# Aronszajn's intermediate Hamiltonians, which keep a few squares of a positive perturbation: 5 electrons in 4 orbitals of the radical C[As]F with its C–H4, C–H5 and C–H6 bonds stretched to 1.55 Å

The radical CH₃AsF (SMILES C[As]F), with its C–H4, C–H5 and C–H6 bonds stretched from 1.09 to 1.55 Å. We keep 5 electrons in 4 localized ROHF/def2-SVP orbitals of the doublet, and freeze the other 46. Filled in the mean field: 1 = σ(C–H4), 2 = s(As). Half filled: 3 = p(As). Empty: 4 = σ*(C–H4). The exchange integrals (pq|pq) listed below are rounded up, to keep the repulsion positive.

H = Σ h_pq E_pq + ½ Σ (pq|rs) (E_pq E_rs − δ_qr E_ps), where E_pq = a†_p↑ a_q↑ + a†_p↓ a_q↓. It is defined by these rounded integrals, in units of 5 millihartree, with h_pq = h_qp and (pq|rs) = (qp|rs) = (rs|pq). Any others are zero.
h11 = −329, h22 = −368, h33 = −291, h44 = −242, h12 = 5, h13 = −5, h14 = −15, h23 = −3
(11|11) = 108, (11|22) = 37, (11|33) = 42, (11|44) = 105, (22|22) = 97, (22|33) = 78, (22|44) = 37, (33|33) = 76, (33|44) = 42, (44|44) = 111
(12|12) = 1, (13|13) = 3, (14|14) = 31, (23|23) = 17, (24|24) = 1, (34|34) = 2
(11|12) = −1, (11|13) = −8, (11|14) = 1, (11|23) = 2, (11|24) = −2, (11|34) = 5, (22|13) = 5, (22|14) = 4, (22|24) = 2, (22|34) = −5, (33|13) = 5, (33|14) = 4, (33|24) = 1, (33|34) = −4, (44|12) = −1, (44|13) = −8, (44|23) = 1, (44|24) = −2, (44|34) = 6
(12|14) = −1, (12|23) = 1, (13|14) = 3, (13|34) = −1, (14|23) = −1, (14|34) = −4, (23|24) = −2

Proved bounds are rounded outwards, and the gaps between them come from the printed numbers. Means, estimates and other approximate numbers below are rounded one at a time, so a list of them can miss its exact total in the last digit, and one that shows as zero may just be small.

Let E be the lowest energy of 5 electrons in a doublet. The plan is to write H = B + V, where B's spectrum is known and V is positive, and then to keep just enough of V. We use the whole space to decide what to keep. But the proof needs V's action on only a few states, so it also works when there are infinitely many, provided that B has only finitely many levels, and no continuum, below E. Write n1 = E_11, T12 = E_12 + E_21 and so on.

## A trial state

H is small enough to diagonalize numerically, so we use the ground state and its energy to choose a short trial state, allowing up to nine configurations and 30 determinants in all. For an upper bound, mix these configurations, where |22↑0⟩ means a†_1↑ a†_1↓ a†_2↑ a†_2↓ a†_3↑ acting on the vacuum, and so on:
φ1 = |22↑0⟩
φ2 = |02↑2⟩
φ3 = |↑202⟩
φ4 = |022↑⟩
φ5 = |↑2↑↓⟩ − |↑2↓↑⟩
φ6 = |↑220⟩
The determinant |22↑0⟩ has the energy −2·329 − 2·368 − 291 + 108 + 97 + 4·37 + 2·42 + 2·78 − 2·1 − 3 − 17 = −1114. By the Slater–Condon rules, the lower triangle of ⟨φi|H + 1114|φj⟩ is
φ1: 0
φ2: 31, 178
φ3: 4, −8, 171
φ4: −3, 6, 1, 160
φ5: 3, 1, 3, −9, 144
φ6: −1, 4, 2, 2, −17, 72
Take ψ = 100 φ1 − 17 φ2 − 3 φ3 + 2 φ4 − φ5 + 2 φ6. Then ⟨ψ|H + 1114|ψ⟩ = −57307 and ⟨ψ|ψ⟩ = 10308, so E ≤ −1114 − 57307/10308 ≤ −1119.55.

## Choosing the solvable part

Taking V to be the whole repulsion would leave a lowest energy of about −1691, which is far too low. So put only the repulsion of the density's fluctuation into V. That is ½ Σ (pq|rs) δE_pq δE_rs, with each δE measured from its mean in φ1, and an exact Cholesky factorization shows that it is a sum of squares. What it leaves of H is
−836 − 68.5 n1 − 80 n2 − 24 n3 + 11.5 n4 + 3.5 T12 − 3 T13 − T14 + T23 + 1.5 T24 − 5.5 T34
Squaring a_p ± a_q and its adjoint bounds each ±T_pq by n_p + n_q, by 4 − n_p − n_q, and so by 2. Use the first if φ1 has fewer than two electrons in p and q, the second if it has more, and otherwise 2. Putting those squares into V too leaves
B = −871 − 62 n1 − 75.5 n2 − 25.5 n3 + 6 n4

From here on, measure energies from −1114, so that the upper bound from ψ is −5.55. With the occupations written in a row, the lowest of B's 20 doublet levels are
−57.5 for 2210, −26 for 2201, −21 for 1220, −7.5 for 2120, 10.5 for 1211 (two states), 24 for 2111 (two states), 42 for 1202
Each square that we keep will have rank one, so adding it to B can lift only one level past a given energy. So a tight bound needs a square for each level of B below E. If no level lies between E and the energy of ψ, that is four squares.

## Keeping one square

Since V = H − B is positive, the Cauchy–Schwarz inequality gives V ≥ V|ψ⟩⟨ψ|V/⟨ψ|V|ψ⟩. More generally, for several states u,
V ≥ Σ V|u_j⟩ (S⁻¹)_jk ⟨u_k|V, with S_jk = ⟨u_j|V|u_k⟩,
because the difference is (1 − R)† V (1 − R), for R = Σ |u_j⟩ (S⁻¹)_jk ⟨u_k|V. Call B plus the right-hand side H′. It acts on each u just as H does, so it is best to start with a good trial state.
For the normalized ψ, V has a mean of about 48.0, and Vψ has a length of about 53.3, with 92% of its weight on 2210 and 7.2% on 0212, leaving out any smaller parts.

The lowest levels of H′ are now about −26.02, −21.00 and −7.94. In its lowest state, the part of V that has been left out has a mean of about 106.82.

## The second square

Let w be the lowest state of H′, normalized, and V′ the part of V that is left out. Adding a state χ to the u raises the energy of w by ⟨χ|V′|w⟩²/⟨χ|V′|χ⟩, but the lowest level can't rise past the present second one. For each new square, we evaluate that formula for every configuration of up to six determinants that the u don't already span. The leading candidates are those in the top three, either by that formula or by their weight in w. Here are the leading candidates out of 20 configurations, with computed values.

|22↑0⟩: weight 0.001 in w, raises its energy by 0.01, new lowest level −26.01
|220↑⟩: weight 0.999 in w, raises its energy by 106.82, new lowest level −21.01
|202↑⟩: weight 0.000 in w, raises its energy by 1.74, new lowest level −25.36
|↑2↓↑⟩ − |↓2↑↑⟩: weight 0.000 in w, raises its energy by 3.19, new lowest level −25.08
|02↑2⟩: weight 0.000 in w, raises its energy by 0.07, new lowest level −25.98

Take χ1 = |220↑⟩. For the normalized χ1, V has a mean of about 107.0, and Vχ1 has a length of about 109.7, with 95% of its weight on 2201, 2.4% on 2021 and 1.9% on 1211, leaving out any smaller parts.

The lowest levels of H′ are now about −21.01, −7.95 and −5.22. In its lowest state, the part of V that has been left out has a mean of about 93.01.

## The third square

|22↑0⟩: weight 0.000 in w, raises its energy by 0.66, new lowest level −20.66
|↑220⟩: weight 0.999 in w, raises its energy by 93.01, new lowest level −7.97
|↑2↓↑⟩ − |↓2↑↑⟩: weight 0.000 in w, raises its energy by 1.42, new lowest level −20.58
2|↑2↑↓⟩ − |↑2↓↑⟩ − |↓2↑↑⟩: weight 0.000 in w, raises its energy by 0.83, new lowest level −20.80
|02↑2⟩: weight 0.000 in w, raises its energy by 0.15, new lowest level −20.93

Take χ2 = |↑220⟩. For the normalized χ2, V has a mean of about 93.0, and Vχ2 has a length of about 94.1, with 98% of its weight on 1220 and 1.8% on 1211, leaving out any smaller parts.

The lowest levels of H′ are now about −7.97, −5.23 and 8.72. In its lowest state, the part of V that has been left out has a mean of about 59.35.

## The fourth square

|22↑0⟩: weight 0.162 in w, raises its energy by 0.00, new lowest level −7.97
|2↑20⟩: weight 0.830 in w, raises its energy by 59.30, new lowest level −5.70
2|↑↑↓2⟩ − |↑↓↑2⟩ − |↓↑↑2⟩: weight 0.000 in w, raises its energy by 0.12, new lowest level −7.92
|02↑2⟩: weight 0.004 in w, raises its energy by 0.01, new lowest level −7.97
|0↑22⟩: weight 0.000 in w, raises its energy by 7.02, new lowest level −6.02

Take χ3 = |2↑20⟩. For the normalized χ3, V has a mean of about 71.5, and Vχ3 has a length of about 78.4, with 83% of its weight on 2120 and 16% on 0122, leaving out any smaller parts.

The lowest levels of H′ are now about −5.70, 8.71 and 10.44. In its lowest state, the part of V that has been left out has a mean of about 0.34.
The lowest level is now within about 12% of the upper bound, which is our rule for stopping.

## Proving the bound

Completing squares in two different orders shows that the number of levels of H′ below L is the number of levels of B below L, less the number of negative eigenvalues of the Weinstein–Aronszajn matrix
W_jk = S_jk + ⟨u_j|V (B − L)⁻¹ V|u_k⟩.
Take L = −5.71, which has four levels of B below it. With the states as written, and not normalized, the lower triangle of W is about
ψ: −6808
χ1: 443, −438
χ2: −272, −20.8, −471
χ3: 4179, 0.255, 180, −2778
Gaussian elimination in exact arithmetic, on the unrounded matrix, gives pivots of about −6808, −410, −457 and −31, of which four are negative. So H′ has no level below L, and E ≥ −1114 − 5.71 = −1119.71.

## Result

So −1119.71 ≤ E ≤ −1119.55 is proved for this Hamiltonian. The window is 0.16 wide (about 0.80 millihartree), against the 5.55 by which the upper bound lies below the mean-field determinant. Diagonalizing in floating point gives E ≈ −1119.62, which isn't part of the proof.

# The same method for 5 electrons in 4 orbitals of the radical C[As]F with its C–H4, C–H5 and C–H6 bonds stretched to 1.90 Å

The radical CH₃AsF (SMILES C[As]F), with its C–H4, C–H5 and C–H6 bonds stretched from 1.09 to 1.90 Å. We keep 5 electrons in 4 localized ROHF/def2-SVP orbitals of the doublet, and freeze the other 46. Filled in the mean field: 1 = σ(C–H4), 2 = s(As). Half filled: 3 = p(As). Empty: 4 = σ*(C–H4). The exchange integrals (pq|pq) listed below are rounded up, to keep the repulsion positive.

H = Σ h_pq E_pq + ½ Σ (pq|rs) (E_pq E_rs − δ_qr E_ps), where E_pq = a†_p↑ a_q↑ + a†_p↓ a_q↓. It is defined by these rounded integrals, in millihartree, with h_pq = h_qp and (pq|rs) = (qp|rs) = (rs|pq). Any others are zero.
h11 = −1468, h22 = −1863, h33 = −1451, h44 = −1195, h12 = 58, h13 = −56, h14 = −83, h23 = −7, h24 = −9, h34 = 14
(11|11) = 430, (11|22) = 196, (11|33) = 219, (11|44) = 450, (22|22) = 485, (22|33) = 381, (22|44) = 184, (33|33) = 366, (33|44) = 210, (44|44) = 503
(12|12) = 6, (13|13) = 16, (14|14) = 147, (23|23) = 78, (24|24) = 4, (34|34) = 14
(11|12) = −7, (11|13) = −29, (11|14) = 6, (11|23) = 2, (11|24) = −11, (11|34) = 32, (22|12) = 1, (22|13) = 33, (22|14) = 25, (22|24) = 15, (22|34) = −33, (33|12) = −6, (33|13) = 29, (33|14) = 20, (33|24) = 8, (33|34) = −25, (44|12) = −5, (44|13) = −36, (44|14) = 2, (44|23) = 3, (44|24) = −13, (44|34) = 40
(12|13) = −3, (12|14) = −9, (12|23) = 9, (12|24) = −1, (12|34) = 1, (13|14) = 24, (13|23) = −5, (13|24) = 4, (13|34) = −12, (14|23) = −4, (14|24) = 2, (14|34) = −26, (23|24) = −12, (23|34) = 4, (24|34) = −4

Let E be the lowest energy of 5 electrons in a doublet.

## A trial state

H is small enough to diagonalize numerically, so we use the ground state and its energy to choose a short trial state, allowing up to nine configurations and 30 determinants in all. For an upper bound, mix these configurations, where |22↑0⟩ means a†_1↑ a†_1↓ a†_2↑ a†_2↓ a†_3↑ acting on the vacuum, and so on:
φ1 = |22↑0⟩
φ2 = |02↑2⟩
φ3 = |↑202⟩
φ4 = |022↑⟩
φ5 = |↑2↑↓⟩ − 2|↑2↓↑⟩ + |↓2↑↑⟩
φ6 = |↑↓↑2⟩ − |↓↑↑2⟩
The determinant |22↑0⟩ has the energy −2·1468 − 2·1863 − 1451 + 430 + 485 + 4·196 + 2·219 + 2·381 − 2·6 − 16 − 78 = −5320. By the Slater–Condon rules, the lower triangle of ⟨φi|H + 5320|φj⟩ is
φ1: 0
φ2: 147, 559
φ3: 26, −45, 591
φ4: −24, 25, 12, 486
φ5: 36, −36, 96, −60, 876
φ6: −4, 87, −11, 2, −12, 1858
Take ψ = 100 φ1 − 26 φ2 − 6 φ3 + 6 φ4 − 3 φ5 + φ6. Then ⟨ψ|H + 5320|ψ⟩ = −447402 and ⟨ψ|ψ⟩ = 10804, so E ≤ −5320 − 447402/10804 ≤ −5361.4.

## Choosing the solvable part

Taking V to be the whole repulsion would leave a lowest energy of about −8202, which is far too low. So put only the repulsion of the density's fluctuation into V. That is ½ Σ (pq|rs) δE_pq δE_rs, with each δE measured from its mean in φ1, and an exact Cholesky factorization shows that it is a sum of squares. What it leaves of H is
−3997 − 296.5 n1 − 406.5 n2 − 122 n3 − 51 n4 + 44.5 T12 − 10.5 T13 + 1.5 T14 + 0.5 T23 + 8.5 T24 − 26.5 T34
Squaring a_p ± a_q and its adjoint bounds each ±T_pq by n_p + n_q, by 4 − n_p − n_q, and so by 2. Use the first if φ1 has fewer than two electrons in p and q, the second if it has more, and otherwise 2. Putting those squares into V too leaves
B = −4239 − 241.5 n1 − 361.5 n2 − 137.5 n3 − 77.5 n4

From here on, measure energies from −5320, so that the upper bound from ψ is −41.4. With the occupations written in a row, the lowest of B's 20 doublet levels are
−262.5 for 2210, −202.5 for 2201, −158.5 for 1220, −98.5 for 1211 (two states), −38.5 for 2120, −38.5 for 1202, 5.5 for 0221
Each square that we keep will have rank one, so adding it to B can lift only one level past a given energy. So a tight bound needs a square for each level of B below E. If no level lies between E and the energy of ψ, that is five squares.

## Keeping one square

For the normalized ψ, V has a mean of about 198, and Vψ has a length of about 214, with 98% of its weight on 2210, leaving out any smaller parts.

The lowest levels of H′ are now about −202.5, −158.5 and −98.7. In its lowest state, the part of V that has been left out has a mean of about 469.5.

## The second square

Here are the leading candidates out of 20 configurations, with computed values.

|22↑0⟩: weight 0.000 in w, raises its energy by 0.0, new lowest level −202.5
|220↑⟩: weight 1.000 in w, raises its energy by 469.5, new lowest level −158.6
|2↑20⟩: weight 0.000 in w, raises its energy by 0.0, new lowest level −202.5
|202↑⟩: weight 0.000 in w, raises its energy by 7.2, new lowest level −200.0
|↑2↓↑⟩ − |↓2↑↑⟩: weight 0.000 in w, raises its energy by 16.7, new lowest level −199.1

Take χ1 = |220↑⟩. For the normalized χ1, V has a mean of about 470, and Vχ1 has a length of about 485, with 94% of its weight on 2201, 2.6% on 1211 and 2.6% on 2021, leaving out any smaller parts.

The lowest levels of H′ are now about −158.6, −102.3 and −98.6. In its lowest state, the part of V that has been left out has a mean of about 408.1.

## The third square

|22↑0⟩: weight 0.000 in w, raises its energy by 0.1, new lowest level −158.5
|2↑20⟩: weight 0.000 in w, raises its energy by 5.5, new lowest level −157.3
|↑220⟩: weight 0.999 in w, raises its energy by 408.1, new lowest level −104.4
|↑2↓↑⟩ − |↓2↑↑⟩: weight 0.000 in w, raises its energy by 11.2, new lowest level −157.0

Take χ2 = |↑220⟩. For the normalized χ2, V has a mean of about 410, and Vχ2 has a length of about 420, with 95% of its weight on 1220 and 2.8% on 1211, leaving out any smaller parts.

The lowest levels of H′ are now about −104.4, −98.6 and −44.2. In its lowest state, the part of V that has been left out has a mean of about 202.8.

## The fourth square

|22↑0⟩: weight 0.003 in w, raises its energy by 8.8, new lowest level −102.2
|↑2↓↑⟩ − |↓2↑↑⟩: weight 0.701 in w, raises its energy by 121.5, new lowest level −102.3
2|↑2↑↓⟩ − |↑2↓↑⟩ − |↓2↑↑⟩: weight 0.211 in w, raises its energy by 20.5, new lowest level −104.1

Take χ3 = |↑2↓↑⟩ − |↓2↑↑⟩, which raises the energy of w the most, since we choose by that while the second level is below the upper bound. For the normalized χ3, V has a mean of about 312, and Vχ3 has a length of about 352, with 89% of its weight on 1211, 4.2% on 2201, 2.6% on 1220 and 2.0% on 2111, leaving out any smaller parts.

The lowest levels of H′ are now about −102.3, −44.7 and −40.8. In its lowest state, the part of V that has been left out has a mean of about 301.7.

## The fifth square

|22↑0⟩: weight 0.004 in w, raises its energy by 7.2, new lowest level −100.6
|2↑20⟩: weight 0.000 in w, raises its energy by 0.1, new lowest level −102.3
2|2↑↑↓⟩ − |2↑↓↑⟩ − |2↓↑↑⟩: weight 0.000 in w, raises its energy by 2.2, new lowest level −101.9
2|↑2↑↓⟩ − |↑2↓↑⟩ − |↓2↑↑⟩: weight 0.789 in w, raises its energy by 301.6, new lowest level −45.4

Take χ4 = 2|↑2↑↓⟩ − |↑2↓↑⟩ − |↓2↑↑⟩. For the normalized χ4, V has a mean of about 441, and Vχ4 has a length of about 462, with 97% of its weight on 1211, leaving out any smaller parts.

The lowest levels of H′ are now about −45.4, −41.9 and −38.9. In its lowest state, the part of V that has been left out has a mean of about 278.0.
The lowest level is now within about 12% of the upper bound, which is our rule for stopping.

## Proving the bound

Take L = −45.5, which has five levels of B below it. With the states as written, and not normalized, the lower triangle of W is about
ψ: −16134
χ1: −403, −932
χ2: 64.1, 110, −834
χ3: 3568, 492, −643, −3139
χ4: 1595, −348, 880, −5365, −20628
Gaussian elimination in exact arithmetic, on the unrounded matrix, gives pivots of about −16134, −922, −821, −1763 and −512, of which five are negative. So H′ has no level below L, and E ≥ −5320 − 45.5 = −5365.5.

## Result

So −5365.5 ≤ E ≤ −5361.4 is proved for this Hamiltonian. The window is 4.1 millihartree wide, against the 41.4 by which the upper bound lies below the mean-field determinant. Diagonalizing in floating point gives E ≈ −5361.8, which isn't part of the proof.